The mean repulsion in the lowest S° level of three bosons on a centre of charge 10, from bounds on energies

Three identical spinless bosons of unit mass and charge −1 move around a fixed charge Z = 10. In the continuum and in atomic units, H = Σᵢ(pᵢ²/2 − 10/rᵢ) + Σᵢ<ⱼ 1/rᵢⱼ. The sector S° has L = 0 and odd parity, with multiplets at E₁ ≤ E₂ ≤ …. Enclose the mean of A = Σᵢ<ⱼ 1/rᵢⱼ in the exact state at E₁.

Bounds are rounded outwards (lower ones down, upper ones up), with the last percentage rounded down. Widths and that percentage come from the printed numbers.

Let E(s) be the lowest S° level of H + sA. Using the exact state as a trial function for it gives E(s) ≤ E₁ + s⟨A⟩. So an upper bound on E₁ and a lower bound on E(s) confine ⟨A⟩, from below if s > 0 and from above if s < 0. With 300 Gaussians exp(−Σ aᵢⱼ rᵢ·rⱼ) times u·(v × w), with u, v and w linear in the rᵢ, projected on S°, E₁ ≤ −19.5324734. That state has ⟨A⟩ = 1.5794, which isn't a bound. A separate calculation gives E₁ ≥ −19.533 and E₂ ≥ −19.285.

The free step is s = −1, where the sector begins with 2p3p4p and 2p3d4d at −21.181. It gives ⟨A⟩ ≤ 1.649. For comparison, unscreened orbitals (94.5% 2p3p4p and 5.5% 2p3d4d) have 0.1716Z = 1.716.

Smaller steps need Temple's inequality, and so a lower bound ρ on the second level of H + sA. For s > 0, A ≥ 0 lets ρ stay at −19.285. For s < 0, H + sA = (1 − |s|)H + |s|(H − A), so ρ = −19.285(1 − |s|) − 21.181|s| will do. We reoptimize the Gaussians for each s, and use the form of the inequality that weights the residual by inverse kinetic energy, in ball arithmetic. The sixth column is the width of E(s)'s enclosure divided by the size of s.
s | ρ | E(s) ≤ | E(s) ≥ | ⟨A⟩ | width per step | seconds
−0.05 | −19.380 | −19.6116195 | −19.6116622 | ≤ 1.58378 | 8.5×10⁻⁴ | 27
−0.02 | −19.323 | −19.5640902 | −19.5641310 | ≤ 1.58288 | 0.0020 | 27
−0.005 | −19.295 | −19.5403724 | −19.5404124 | ≤ 1.58780 | 0.0080 | 23
−0.002 | −19.289 | −19.5356326 | −19.5356724 | ≤ 1.5995 | 0.020 | 21
0.002 | −19.285 | −19.5293148 | −19.5293552 | ≥ 1.5591 | 0.020 | 22
0.005 | −19.285 | −19.5245779 | −19.5246190 | ≥ 1.57088 | 0.0082 | 24
0.02 | −19.285 | −19.5009123 | −19.5009583 | ≥ 1.57575 | 0.0023 | 27
0.05 | −19.285 | −19.4536750 | −19.4537353 | ≥ 1.57476 | 0.0012 | 26

The best steps are 0.02 and −0.02, so 1.57575 ≤ ⟨A⟩ ≤ 1.58288, a width of 0.45% of 1.5794. At s = 0 the same inequality gives E₁ ≥ −19.5325162, a width of only 4.3×10⁻⁵. The upper bounds at s = 0 and ±0.05 bend as −0.070s², so a step costs about 0.070|s| + 4.3×10⁻⁵/|s|. That is least at |s| = 0.025, where the two sides add up to 0.0069, against the actual 0.0071.

With −19.5325162 ≤ E₁ ≤ −19.5324734, the virial theorem 2E₁ = ⟨A⟩ − 10⟨Σ1/rᵢ⟩ puts ⟨Σ1/rᵢ⟩ in [4.06406, 4.06480], against 4.236 without repulsion. By Jensen's inequality the mean distance between two bosons is at least 3/1.58288 ≥ 1.89, and the trial state's is 2.40. The unscreened 1.716 is at least 8.4% too high.